Delsarte–Yudin bounds for 17 pure states on ℂP² with the double-Gaussian potential exp(−2.5r²) − 0.25 exp(−0.625r²)

N = 17 pure states of a system with 3 levels act as classical particles. Unit vectors x and y have the distance r = √(1 − |⟨x,y⟩|²). The energy E sums exp(−2.5r²) − 0.25 exp(−0.625r²) over all 136 pairs, and E₀ is its minimum. Particles may coincide.

Bounds are rounded outwards (lower ones down, upper ones up). Gaps and the slack on the trial come from the printed bounds.

Write exp(−2.5r²) − 0.25 exp(−0.625r²) as f(t), with t = |⟨x,y⟩|². The zonal polynomials of ℂP² are P₁ = (3t − 1)/2, P₂ = (10t² − 8t + 1)/3, P₃ = (35t³ − 45t² + 15t − 1)/4, P₄ = (126t⁴ − 224t³ + 126t² − 24t + 1)/5, P₅ = (462t⁵ − 1050t⁴ + 840t³ − 280t² + 35t − 1)/6, … By the addition theorem, each structure factor S_k = 1 + (2/17) Σ_pairs P_k(t) is a sum of squares. For h = Σ c_k P_k,
E = 144.5 c₀ − 8.5 h(1) + Σ_pairs (f − h) + 8.5 Σ_(k≥1) c_k S_k,
so E₀ ≥ 144.5 c₀ − 8.5 h(1) if h ≤ f and c₁, c₂, … ≥ 0. Numerically f = 0.0614 + 0.351 P₁ + 0.237 P₂ + 0.0794 P₃ + 0.0176 P₄ + 0.00291 P₅ + 0.000383 P₆ + (4.19×10⁻⁵) P₇ + (3.91×10⁻⁶) P₈ + … No coefficient with 1 ≤ k ≤ 20 is below −10⁻⁵.

Linear programs find h, and interval arithmetic proves h ≤ f. The dual optimum (uncertified) gives a particle w partners at each contact point t, and its first negative S_k shows the least degree worth trying next.
degree | t (w) with w ≥ 0.01 | f(t) | lower bound | next S_k ≤ −0.002 (k ≤ 20) | seconds
1 | 0.292 (16) | 0.01 | 1.30 | S₂ = −1.6 | 0.04
2 | 0 (4.1), 0.393 (11.9) | −0.052, 0.048 | 3.0469 | S₅ = −0.12 | 0.04
5 | 0.005 (4.2), 0.395 (11.8) | −0.051, 0.049 | 3.0568 | – | 0.05

The best of 300 descents has, numerically, 3 kinds of site (9 + 6 + 2). Its pairs lie at t = 4×10⁻⁵ (×25), 0.031 (×9), 0.285 (×18), 0.306 (×6), 0.364 (×6), 0.392 (×18), 0.405 (×9), 0.420 (×36), 0.493 (×9), where f = −0.05173, −0.04770, 0.007423, 0.01432, 0.03577, 0.04785, 0.05357, 0.06042, 0.09927 (at the unrounded t). Its S_k start 0.0011, 0.0023, 0.35, 2.5, 0.14, 1.1, 0.93, 1.4. Its verified energy gives 3.0568 ≤ E₀ ≤ 3.1238. Random positions average 8.352, so the correlation energy (the amount that the upper bound saves) is 5.228. Relative to the correlation energy, the gap is 35% at degree 1, 1.5% at 2 and 1.3% at 5.

A short certificate is exactly
h = 0.05 + 0.299 P₁ + 0.143 P₂,
with h ≤ f proved on 10 subintervals. It has h(1) = 0.492 against f(1) = 0.75, so E₀ ≥ 3.0430. Its slack on the trial is 0.0808. From unrounded values, the S_k supply 6.9% of that, including S₁ (3.5%) and S₂ (3.4%). The table shares out the rest, assigning the trial's pairs to the nearest local minimum of f − h.
t | P₁, P₂ | f | h | pairs | share of slack
0 | −0.5, 0.333 | −0.0517 | −0.0518 | 34 | 20.7%
0.395 | 0.093, −0.2 | 0.0491 | 0.0491 | 102 | 72.4%

The same h gives E₀ ≥ 0.025N² − 0.246N for every N.
N | lower | upper
15 | 1.935 | 2.047
16 | 2.464 | 2.567
17 | 3.0430 | 3.1238
18 | 3.672 | 3.778
19 | 4.351 | 4.524